Proving Temple's hypothesis for ¹A₁, ³B₂ and ¹B₂ in Be₂Li⁹⁺ (isosceles triangle with apex angle 120°, R = 1.25 bohr)

Two electrons move in the continuum around fixed nuclei: Be(1) and Be(2) are each a distance R from Li, at an angle of 120°, where R = 1.25. In atomic units Ĥ = h₁ + h₂ + 1/r₁₂, with h = −∇²/2 − 4/r_Be(1) − 3/r_Li − 4/r_Be(2). Energies omit the nuclear repulsion, 2·12/1.25 + 16/2.165 ≈ 26.590. The point group is C2v, with Be(1) at (0, 1.08, −0.17), Li at (0, 0, 0.45) and Be(2) at (0, −1.08, −0.17). In each of the sectors ¹A₁ (totally symmetric), ³B₂ (transforming like y) and ¹B₂, the levels are E₀ ≤ E₁ ≤ …, with each multiplet counted once. How much repulsion must a bound on E₁ keep for Temple's inequality to bound E₀?

Bounds are rounded outwards (lower ones and ρ down, upper ones up). Gaps and widths come from the printed numbers, and the gaps are rounded up.

For a normalized ψ of K symmetrized correlated Gaussians, λ = ⟨Ĥ⟩ is an upper bound and r = (Ĥ − λ)ψ is the residual. If λ < ρ ≤ E₁, then (Ĥ − E₀)(Ĥ − ρ) ≥ 0, which gives Temple's E₀ ≥ λ − ‖r‖²/(ρ − λ). Even with half its kinetic energy, h is certified to stay above −26. So with T the electrons' kinetic energy and any s > 0, Ĥ + c ≥ (T + s)/2 for c = 52 + s/2. Dividing the product by Ĥ + c discounts the residual's short wavelengths, and gives the weighted bound E₀ ≥ λ − μ(ρ + c)/(ρ − λ) for a certified μ ≥ 2⟨r|(T + s)⁻¹|r⟩. Both norms are rounded up far enough to cover the rounding of λ.

The states of h below −2.98 are counted by the eigenvalues above 1 of its Birman–Schwinger kernel. Expanding that in 1950 Sturmians, with a bound on the rest, shows that eigenvalue number 27 is at most 0.985, so there are only 26: 11×a₁ + 7×b₂ + 5×b₁ + 3×a₂. Gaussian orbitals |i⟩ approximate those, and 2×b₁ + 3×b₂ + 4×a₁ + a₂ more allow for correlation. Bounds on their residuals prove h ≥ Σ eᵢ|i⟩⟨i| − 2.98(1 − P), where P projects on all 36. These are the main ones used below, with their radius about the centre of charge, their mean inverse distance from each kind of centre (which shows where they sit) and their e:

orbital | √⟨r²⟩ | ⟨1/r_Be(1)⟩ | ⟨1/r_Li⟩ | e
1a₁ | 1.08 | 2.02 | 1.07 | −12.472
1b₂ | 1.14 | 2.23 | 0.83 | −12.291
2a₁ | 0.777 | 1.07 | 2.89 | −10.611
3a₁ | 1.06 | 0.89 | 1.07 | −6.780
2b₂ | 1.2 | 0.96 | 1.16 | −6.196
4a₁ | 1.6 | 0.71 | 0.98 | −5.471
3b₂ | 1.5 | 0.91 | 0.76 | −5.219
4b₂ | 1.8 | 0.84 | 0.57 | −4.869
6a₁ | 1.8 | 0.68 | 0.79 | −4.554

Without repulsion a configuration has its bare energy, the sum of its e. A state with an electron outside P is only known to lie above −12.472 − 2.98 = −15.452, a ceiling on every bound from these orbitals. Bazley's projection restores part of the repulsion: by Cauchy–Schwarz, 1/r₁₂ is at least the operator that is (Q r₁₂ Q)⁻¹ on a set Q of configurations and 0 elsewhere, so that replacement lowers every level. A bound is set either by an eigenvalue of the matrix inside Q or by something left outside. Q starts from the lowest two configurations. Each later step adds the lowest one outside if that holds the bound down, and otherwise the one that gains most at that step. The first few give a certificate: with their bare energies D on a diagonal and a rounded matrix M ≥ Q r₁₂ Q, completing squares in D + M⁻¹ − x leaves as many negative ones as there are eigenvalues below x. That is done with the exact M⁻¹ and shown rounded, without terms under 0.0005, and rounding M and x can leave it a little below the table's row for the same configurations. The conclusions use each table's last row, and not these short certificates. Each table also shows how far below λ the two bounds on E₀ fall with that ρ, rounded up.

¹A₁ has 15·16/2 (a₁⊗a₁) + 10·11/2 (b₂⊗b₂) + 7·8/2 (b₁⊗b₁) + 4·5/2 (a₂⊗a₂) = 213 configurations. With K = 256 (84 s), λ = −24.260883, ‖r‖² = 1.08, s = 10, c = 57 and μ = 5.24×10⁻⁶.

added to Q | its bare energy | ρ set by | ρ | ρ − λ | Temple gap | weighted gap
nothing |  | (1b₂)² | −24.582 | −0.321117 | no bound | no bound
(1a₁)² | −12.472 − 12.472 = −24.944 | Q's matrix | −24.181 | 0.079883 | 13.6 | 0.002153
(1b₂)² | −12.291 − 12.291 = −24.582 | Q's matrix | −23.126 | 1.134883 | 0.952 | 0.000157
(2a₁)² | −10.611 − 10.611 = −21.222 | Q's matrix | −23.097 | 1.163883 | 0.928 | 0.000153
1b₂ 4b₂ | −12.291 − 4.869 = −17.160 | Q's matrix | −23.084 | 1.176883 | 0.918 | 0.000152
1a₁ 4a₁ | −12.472 − 5.471 = −17.943 | 1a₁ 2a₁ | −23.083 | 1.177883 | 0.917 | 0.000151
1a₁ 2a₁ | −12.472 − 10.611 = −23.083 | Q's matrix | −23.070 | 1.190883 | 0.907 | 0.000150
all 213 |  | Q's matrix | −22.944 | 1.316883 | 0.821 | 0.000136

In this order it takes one configuration to lift ρ above λ. For the first three, with x = −23.102:

rows of M | rows of M⁻¹, to four decimals | diagonal of D + M⁻¹ − x
1.311  −0.708  −0.075 | 1.0869  0.5830  0.1619 | −0.7551
−0.708  1.348  −0.101 | 0.5830  1.0611  0.1740 | −0.4189
−0.075  −0.101  0.867 | 0.1619  0.1740  1.1877 | 3.0677

The quadratic form is about 3.068(v₃ + 0.053v₁ + 0.057v₂)² − 0.764(v₁ − 0.751v₂)² + 0.0023v₂². Outside Q nothing is below 1a₁ 2a₁ at −23.083, so E₁ ≥ −23.102, against the table's −23.097.

³B₂ has 15·10 (a₁⊗b₂) + 7·4 (b₁⊗a₂) = 178 configurations. With K = 256 (83 s), λ = −24.2388126, ‖r‖² = 1.09, s = 10, c = 57 and μ = 2.75×10⁻⁶.

added to Q | its bare energy | ρ set by | ρ | ρ − λ | Temple gap | weighted gap
nothing |  | 1b₂ 2a₁ | −22.902 | 1.3368126 | 0.816 | 0.0000702
1a₁ 1b₂ | −12.472 − 12.291 = −24.763 | 1b₂ 2a₁ | −22.902 | 1.3368126 | 0.816 | 0.0000702
1b₂ 2a₁ | −12.291 − 10.611 = −22.902 | Q's matrix | −22.176 | 2.0628126 | 0.529 | 0.0000465
2a₁ 2b₂ | −10.611 − 6.196 = −16.807 | Q's matrix | −22.162 | 2.0768126 | 0.525 | 0.0000462
1a₁ 2b₂ | −12.472 − 6.196 = −18.668 | Q's matrix | −22.154 | 2.0848126 | 0.523 | 0.0000460
2a₁ 3b₂ | −10.611 − 5.219 = −15.830 | Q's matrix | −22.147 | 2.0918126 | 0.522 | 0.0000459
1a₁ 3b₂ | −12.472 − 5.219 = −17.691 | Q's matrix | −22.145 | 2.0938126 | 0.521 | 0.0000458
all 178 |  | Q's matrix | −22.121 | 2.1178126 | 0.515 | 0.0000453

Dropping the repulsion already gives ρ > λ. For the first three, with x = −22.163:

rows of M | rows of M⁻¹, to four decimals | diagonal of D + M⁻¹ − x
2.043  −0.291  −0.027 | 0.5050  0.1064  0.0263 | −2.0950
−0.291  1.429  −0.195 | 0.1064  0.7368  0.1121 | −0.0022
−0.027  −0.195  1.307 | 0.0263  0.1121  0.7824 | 6.1384

The quadratic form is about 6.138(v₃ + 0.004v₁ + 0.018v₂)² − 2.095(v₁ − 0.051v₂)² + 0.0011v₂². Outside Q nothing is below 1b₂ 3a₁ at −19.071, so E₁ ≥ −22.163, against the table's −22.162.

¹B₂ has 15·10 (a₁⊗b₂) + 7·4 (b₁⊗a₂) = 178 configurations. With K = 256 (82 s), λ = −22.843225, ‖r‖² = 1.26, s = 10, c = 57 and μ = 9.65×10⁻⁶.

added to Q | its bare energy | ρ set by | ρ | ρ − λ | Temple gap | weighted gap
nothing |  | 1b₂ 2a₁ | −22.902 | −0.058775 | no bound | no bound
1a₁ 1b₂ | −12.472 − 12.291 = −24.763 | 1b₂ 2a₁ | −22.902 | −0.058775 | no bound | no bound
1b₂ 2a₁ | −12.291 − 10.611 = −22.902 | Q's matrix | −21.919 | 0.924225 | 1.37 | 0.000367
1a₁ 2b₂ | −12.472 − 6.196 = −18.668 | Q's matrix | −21.882 | 0.961225 | 1.32 | 0.000353
1b₂ 6a₁ | −12.291 − 4.554 = −16.845 | Q's matrix | −21.876 | 0.967225 | 1.31 | 0.000351
1a₁ 4b₂ | −12.472 − 4.869 = −17.341 | Q's matrix | −21.869 | 0.974225 | 1.30 | 0.000348
1b₂ 3a₁ | −12.291 − 6.780 = −19.071 | Q's matrix | −21.863 | 0.980225 | 1.29 | 0.000346
all 178 |  | Q's matrix | −21.747 | 1.096225 | 1.15 | 0.000311

In this order it takes two configurations to lift ρ above λ. For the first three, with x = −21.885:

rows of M | rows of M⁻¹, to four decimals | diagonal of D + M⁻¹ − x
0.626  −0.238  0.002 | 1.7301  0.3495  0.0621 | −1.1479
−0.238  1.226  −0.269 | 0.3495  0.9206  0.1693 | −0.0964
0.002  −0.269  1.459 | 0.0621  0.1693  0.7165 | 3.9335

The quadratic form is about 3.934(v₃ + 0.016v₁ + 0.043v₂)² − 1.149(v₁ − 0.302v₂)² + 0.0011v₂². Outside Q nothing is below 1b₂ 3a₁ at −19.071, so E₁ ≥ −21.885, against the table's −21.882.

Below, E₀ is enclosed by λ and the smallest gap. Separate Ritz calculations bound E₁ from above. The width of E₀'s enclosure is given relative to the ionization energy (the ion's ground energy, from a separate trial function, less this level's upper bound: −12.465 + 24.260 = 11.795 for ¹A₁, −12.465 + 24.238 = 11.773 for ³B₂, −12.465 + 22.843 = 10.378 for ¹B₂).

sector | leading configurations of E₀ → E₁ (uncertified) | E₀ | width | E₁ | E₁ − E₀
¹A₁ | (1a₁)² (62%) → (1b₂)² (45%) | [−24.261019, −24.260883] | 0.0012% | [−22.944, −22.800] | [1.316, 1.462]
³B₂ | 1a₁ 1b₂ (over 99%) → 1b₂ 2a₁ (over 99%) | [−24.2388579, −24.2388126] | 0.00038% | [−22.121, −22.083] | [2.117, 2.156]
¹B₂ | 1a₁ 1b₂ (78%) → 1b₂ 2a₁ (77%) | [−22.843536, −22.843225] | 0.0030% | [−21.747, −21.558] | [1.096, 1.286]

The lowest triplet is ³B₂, as the same methods give ³A₁ ≥ −22.278, ³B₁ ≥ −18.381 and ³A₂ ≥ −18.217.